Ground state of 5 logarithmic charges on the half-line x > −2 beside 2 fixed charges

5 classical unit charges move on the half-line x > −2, with the pair energy −ln|x − x′|. Each also has the energy U(x) = x − 3 ln|x + 2| − (3/2) ln|x|, from a uniform field, a charge 3 fixed at −2 and a charge 3/2 fixed at 0. Find the lowest energy E₀, and how many charges lie on each side of 0.

Bounds, including the cost of any other n, are rounded outwards (lower ones down, upper ones up). Gaps come from the printed bounds.

With the order fixed, and the number n of charges left of 0, every term is convex, so the energy lies above its tangent plane and a stationary point is that sector's minimum. Following Stieltjes, let y = Π(x − x_i). The force on x_i from the other mobile charges is y″/(2y′), and must equal U′ = 1 − 3/(x + 2) − (3/2)/x. So (x² + 2x)y″ + (−2x² + 5x + 6)y′ vanishes at all 5 zeros of y, and is a multiple of y. The leading power fixes the factor as −10x + λ, with λ still free.

Moving −10xy to the left leaves a tridiagonal eigenvalue problem for λ:
1 ↦ 10x
x ↦ 8x² + 5x + 6
x² ↦ 6x³ + 12x² + 16x
x³ ↦ 4x⁴ + 21x³ + 30x²
x⁴ ↦ 2x⁵ + 32x⁴ + 48x³
x⁵ ↦ 45x⁵ + 70x⁴
The leading minors of λ minus this matrix, by the three-term recursion, are
λ
λ² − 5λ − 60
λ³ − 17λ² − 128λ + 720
λ⁴ − 38λ³ + 49λ² + 4308λ − 4320
λ⁵ − 70λ⁴ + 1073λ³ + 6004λ² − 117600λ
λ⁶ − 115λ⁵ + 4083λ⁴ − 36961λ³ − 394640λ² + 4688880λ + 604800

The last has 6 real roots. Each gives a y with a different n, as isolating its zeros in interval arithmetic shows, so every sector is covered. Σx and E use the unrounded zeros.
λ | Σx | zeros | n | E, at least
−9.775 | 27.388 | 1.201, 2.748, 4.776, 7.449, 11.212 | 0 | −26.1801
−0.128 | 22.564 | −1.05, 2.037, 4.129, 6.833, 10.615 | 1 | −26.684216
10.447 | 17.276 | −1.284, −0.651, 3.257, 6.062, 9.892 | 2 | −24.2836
22.9 | 11.05 | −1.434, −0.936, −0.423, 4.931, 8.91 | 3 | −18.7817
37.451 | 3.774 | −1.54, −1.133, −0.695, −0.294, 7.437 | 4 | −9.7866
54.104 | −4.552 | −1.62, −1.28, −0.904, −0.532, −0.216 | 5 | 3.1863
Each sector attains its E, so −26.684216 ≤ E₀ ≤ −26.684215, with n = 1. Any other n costs at least 0.50 more. For n = 1, y ≈ x⁵ − 22.56x⁴ + 163.7x³ − 396.0x² − 13.63x + 640.6.

Cluster bounds, for comparison. Averaging over all subsets of m charges, E is 20/(m(m − 1)) times the mean energy of a subset in the weaker field tU, with t = (m − 1)/4. The same equation gives a subset's minimum. The last column is the gap per pair, relative to the unit coupling.
m | t | best positions | minimum | factor | lower bound | gap
2 | 1/4 | 1.896, 9.02 | −3.11891 | 10 | −31.190 | 45%
3 | 1/2 | 1.512, 4.766, 10.132 | −8.52295 | 10/3 | −28.410 | 17%
4 | 3/4 | −1.042, 2.554, 5.598, 10.02 | −16.44259 | 5/3 | −27.405 | 7.2%